The order of the low levels of HeH₄⁴⁺ (centred tetrahedron, R = 2 bohr)

Two electrons move in the continuum around fixed nuclei: He, H(2), H(3) and H(4) form a regular tetrahedron, at a distance R from H(1) at its centre, where R = 2. In atomic units Ĥ = h₁ + h₂ + 1/r₁₂, with h = −∇²/2 − 1/r_H(1) − 2/r_He − 1/r_H(2) − 1/r_H(3) − 1/r_H(4). Energies omit the nuclear repulsion, 3·1/2 + 2/2 + 3·1/3.266 + 3·2/3.266 ≈ 5.256. The point group is C3v, with H(1) at (0, 0, 0.33), He at (0, 0, −1.67) and H(2) at (1.89, 0, 1.00) and the others placed by symmetry. Levels are numbered 1¹A₁, 2¹A₁, … in each sector. How much of their order can be proved?

Bounds are rounded outwards (lower ones down, upper ones up). Gaps come from the printed numbers.

The states of h below −0.83 are counted by the eigenvalues above 1 of its Birman–Schwinger kernel. Expanding that in 1925 Sturmians, with a bound on the rest, shows that eigenvalue number 28 is at most 0.977, so there are only 27: 10×a₁ + 8×e + a₂. Gaussian orbitals |i⟩ approximate those, and 2×a₁ + e more allow for correlation. Bounds on their residuals prove h ≥ Σ eᵢ|i⟩⟨i| − 0.83(1 − P), where P projects on all 31. These are the main ones used below, with their radius about the centre of charge, their mean inverse distance from each kind of centre (which shows where they sit) and their e:

orbital | √⟨r²⟩ | ⟨1/r_H(1)⟩ | ⟨1/r_He⟩ | ⟨1/r_H(2)⟩ | e
1a₁ | 1.72 | 0.60 | 1.85 | 0.33 | −3.473
2a₁ | 1.51 | 1.11 | 0.66 | 0.51 | −2.803
1e | 2.14 | 0.57 | 0.39 | 0.57 | −2.187
3a₁ | 2.33 | 0.71 | 0.46 | 0.52 | −1.911
2e | 2.5 | 0.45 | 0.55 | 0.41 | −1.691
4a₁ | 2.5 | 0.57 | 0.48 | 0.40 | −1.680
3e | 2.8 | 0.43 | 0.36 | 0.39 | −1.462

Without repulsion a configuration has its bare energy, the sum of its e. A state with an electron outside P is only known to lie above −3.473 − 0.83 = −4.303, a ceiling on every bound from these orbitals. Bazley's projection restores part of the repulsion: by Cauchy–Schwarz, 1/r₁₂ is at least the operator that is (Q r₁₂ Q)⁻¹ on a set Q of configurations and 0 elsewhere, so that replacement lowers every level. Here Q holds all 961 products, and the true Ĥ in the same space gives upper bounds (25 s). Each gap is relative to the level's distance below the one-electron ion at −3.472.

level | leading configuration (uncertified) | its bare energy | lower | upper | gap
1¹A₁ | (1a₁)² 69% | −3.473 − 3.473 = −6.946 | −6.104 | −6.045 | 2.3%
1³A₁ | 1a₁ 2a₁ 98% | −3.473 − 2.803 = −6.276 | −5.843 | −5.831 | 0.51%
2¹A₁ | 1a₁ 2a₁ 62% | −3.473 − 2.803 = −6.276 | −5.630 | −5.538 | 4.5%
1³E | 1a₁ 1e 97% | −3.473 − 2.187 = −5.660 | −5.296 | −5.286 | 0.55%
1¹E | 1a₁ 1e 95% | −3.473 − 2.187 = −5.660 | −5.284 | −5.272 | 0.67%
2³A₁ | 1a₁ 3a₁ 95% | −3.473 − 1.911 = −5.384 | −5.010 | −4.991 | 1.3%
3¹A₁ | (2a₁)² 83% | −2.803 − 2.803 = −5.606 | −5.009 | −4.970 | 2.6%
4¹A₁ | 1a₁ 3a₁ 75% | −3.473 − 1.911 = −5.384 | −4.958 | −4.917 | 2.8%
3³A₁ | 1a₁ 4a₁ 94% | −3.473 − 1.680 = −5.153 | −4.778 | −4.766 | 0.93%
5¹A₁ | 1a₁ 4a₁ 74% | −3.473 − 1.680 = −5.153 | −4.743 | −4.713 | 2.4%
2³E | 1a₁ 2e 86% | −3.473 − 1.691 = −5.164 | −4.734 | −4.714 | 1.6%
2¹E | 1a₁ 2e 67% | −3.473 − 1.691 = −5.164 | −4.700 | −4.674 | 2.2%
3³E | 1a₁ 3e 77% | −3.473 − 1.462 = −4.935 | −4.605 | −4.590 | 1.3%
3¹E | 1a₁ 3e 68% | −3.473 − 1.462 = −4.935 | −4.591 | −4.567 | 2.2%
4³E | 2a₁ 1e 83% | −2.803 − 2.187 = −4.990 | −4.577 | −4.560 | 1.6%

The same calculation puts every other level at −4.500 or above, so exactly 5·1 + 3·2 + 3·3 + 4·6 = 44 states lie lower, counting each level's spin and spatial degeneracy. The proved order is 1¹A₁ < 1³A₁ < 2¹A₁ < 1³E < 1¹E < {2³A₁, 3¹A₁} < 4¹A₁ < 3³A₁ < {5¹A₁, 2³E} < 2¹E < {3³E, 3¹E, 4³E}, with chains of overlapping enclosures in braces. Within braces, 3³E lies below 4³E. Repulsion puts 3³E below 4³E, although 1a₁ 3e starts 0.055 above 2a₁ 1e.

Separate Temple–Lehmann bounds with correlated Gaussians narrow 1¹A₁ to [−6.055599, −6.054901], 1³A₁ to [−5.8331559, −5.8331274] and 1³E to [−5.288050, −5.287289].

Where one configuration makes up at least half of both a triplet and a singlet of the same symmetry, the best of these enclosures test Hund's rule. The means are those of the pure configuration in each spin:

configuration | levels | ⟨r₁₂⟩ | ⟨1/r₁₂⟩ | singlet − triplet | lower level
1a₁ 2a₁ | 1³A₁, 2¹A₁ | 2.45, 2.08 | 0.460, 0.689 | [0.2031274, 0.2951559] | triplet
1a₁ 1e | 1³E, 1¹E | 2.88, 2.79 | 0.392, 0.425 | [0.003289, 0.016050] | triplet
1a₁ 3a₁ | 2³A₁, 4¹A₁ | 3.02, 2.94 | 0.405, 0.494 | [0.033, 0.093] | triplet
1a₁ 4a₁ | 3³A₁, 5¹A₁ | 2.81, 2.78 | 0.410, 0.468 | [0.023, 0.065] | triplet
1a₁ 2e | 2³E, 2¹E | 2.55, 2.41 | 0.481, 0.570 | [0.014, 0.060] | triplet
1a₁ 3e | 3³E, 3¹E | 3.19, 3.18 | 0.358, 0.373 | [−0.001, 0.038] | undecided